²⁹Al in the d5/2–s1/2–d3/2 shell model with pairing and quadrupole forces, spin 9/2

²⁹Al is modelled as five protons and eight neutrons outside an inert ¹⁶O core, in the finite basis of the orbits 0d5/2, 1s1/2 and 0d3/2 at ε = 0, 0.9 and 5.1 MeV. They interact only through isovector pairing of time-reversed states, with G = 0.5 MeV (so that a J = 0 pair in one orbit gains (j + ½)G), and the force −0.4 MeV·(r₁r₂/b²)² P₂(cos θ₁₂) between distinct nucleons, for oscillator orbitals of length b. Bound E, the lowest of the 6,780 levels with spin I = 9/2.

Bounds are rounded outwards (lower ones down, upper ones up). Gaps come from the printed numbers, and each set of other percentages is rounded to sum to 100%, counting any unlisted rest.

Diagonal elements of the interaction V, in MeV:
d5/2–d5/2, J = 0…5: −2.62, −0.74, −0.11, 0.46, 0.56, −0.40
d5/2–s1/2, J = 2, 3: 0.16, −0.80 (T = 0) and −0.16, 0.80 (T = 1)
d5/2–d3/2, J = 1…4: −0.87, 0.30, 0.43, −0.40 (T = 0) and −0.70, −0.08, 0.80, −0.16 (T = 1)
s1/2–s1/2, J = 0, 1: −0.50, 0
s1/2–d3/2, J = 1, 2: −0.80, −0.16 (T = 0) and 0.80, 0.16 (T = 1)
d3/2–d3/2, J = 0…3: −1.98, −0.20, 0.59, −0.20
Between J = 0 pairs in d5/2, s1/2, d3/2, V ≈ [−2.62, −2.25, −1.57; −2.25, −0.50, −1.84; −1.57, −1.84, −1.98].

Average over all determinants of protons (d5/2)⁵, neutrons (d5/2)⁶ (s1/2)². Pair counts times means of the unrounded V, isospin 0 then 1, are 17.5·(−0.160) + 37.5·0.124 for d5/2–d5/2, 5·(−0.400) + 17·0.400 for d5/2–s1/2 and 1·(−0.500) for s1/2–s1/2. With Σε = 1.8, this centroid, taken without regard to spin, is 7.95.

H is the sum over 78 pairs of V + (ε₁ + ε₂)/12, whose lowest eigenvalues, with their (J, T), are at least −5.301 (0, 1), −2.363 (1, 0), −1.745 (3, 0) and −1.604 (2, 1). So E ≥ 78·(−5.301) ≥ −413.48. By Sasaki's bound one pair state holds at most (13 − 1)/2 = 6 pairs, so filling the multiplets gives E ≥ 18·(−5.301) + 18·(−2.363) + 42·(−1.745) ≥ −211.25.

Minimizing ⟨H⟩ over two-body density matrices that obey necessary conditions gives a lower bound. Coupled to good angular momentum, the matrix has 63 entries, with ⟨I²⟩ = 99/4 (which fixes the spin only on average) and ⟨T²⟩ ≥ 15/4. D, Q and G require ⟨O†O⟩ ≥ 0 for O = aa, a†a† and a†a, and T1 and T2 require ⟨O†O + OO†⟩ ≥ 0 for a†a†a† and a†a†a, in blocks labelled by the rank and isospin of O. Where a row's optimum clearly violates a block not yet imposed, one is named. The last row gives up isospin averaging, to fix exactly Z = 5 valence protons.
conditions | blocks, largest size | E ≥ | gap | violated eigenvalue | time
D | 10, 5 | −253.74 | 5241% | G(1, 0): −12 | 30 ms
DQ | 20, 5 | −162.89 | 3387% | G(1, 0): −4.5 | 40 ms
DG | 22, 8 | −23.03 | 532% | Q(3, 0): −0.083 | 60 ms
DQG | 32, 8 | −18.78 | 446% | T1(1/2, 1/2): −0.35 | 60 ms
+T1 | 45, 22 | −8.15 | 229% | T2(1/2, 1/2): −0.13 | 0.1 s
+T2 | 60, 66 | −3.68 | 137% | – | 0.9 s
+sharp Z | 64, 130 | −1.65 | 96% | – | 14 s
From above, diagonalization (20,007 states, 3 s) gives 3.05. So −1.65 ≤ E ≤ 3.05 MeV, with the lower bound from the +sharp Z row, whose own certificate isn't printed. Gaps to that upper bound are shares of 4.90 MeV, the trial state's gain below the centroid.

In the trial state, the DQG certificate's squares make up its gap of 21.83 MeV (Q 55%, G 45%). Of its 12 G blocks, these matter most. Listed, from unrounded values, are the lowest eigenvalue at the DQ optimum, the MeV lost if the block is dropped, its squares' value in the trial state, and the main transitions in its leading square (where that is well determined).
block | eigenvalue | loss | value | transitions
(1, 0) | −4.50 | 8.8 | 1.43 | 62% d3/2→d5/2, 20% d3/2→d3/2, 12% s1/2→s1/2
(1, 1) | −1.87 | 3.2 | 3.03 | 48% d3/2→d5/2, 20% s1/2→s1/2, 19% d5/2→d5/2
(2, 0) | −4.23 | 1.8 | 1.73 | 61% d3/2→d5/2, 8% d5/2→d3/2, 7% s1/2→d3/2
(3, 0) | −3.97 | 1.3 | 1.39 | 38% d5/2→d5/2, 17% s1/2→d5/2, 16% d5/2→s1/2
(4, 0) | −1.79 | 0.27 | 0.49 | 84% d3/2→d5/2, 14% d5/2→d3/2
(5, 0) | −0.70 | 0.18 | 0.82 | 100% d5/2→d5/2
(2, 1) | −1.08 | 0.13 | 0.65 | 35% s1/2→d5/2, 33% d3/2→s1/2, 18% d3/2→d5/2
(0, 0) | 4.14 | 0.025 | 0.24 | –

The orbits' occupations (uncertified), and the number of pairs in the fullest J = 0 isotriplet:
optimum | d5/2 | s1/2 | d3/2 | pairs
DQ | 7.00 | 2.00 | 4.00 | 34.75
DQG | 7.03 | 2.16 | 3.81 | 4.09
+T1 | 8.10 | 2.41 | 2.49 | 3.87
+T2 | 8.42 | 2.61 | 1.97 | 3.01
diagonalization | 8.49 | 2.14 | 2.37 | 2.01

With ⟨H⟩ ≤ 3.05 added, the last rung proves that the lowest state has, on average, 6.29 to 10.41 nucleons in d5/2, 0.43 to 3.80 in s1/2 and 0.57 to 4.31 in d3/2. So d5/2 holds at least 0.59 fewer than the 11 of simple filling.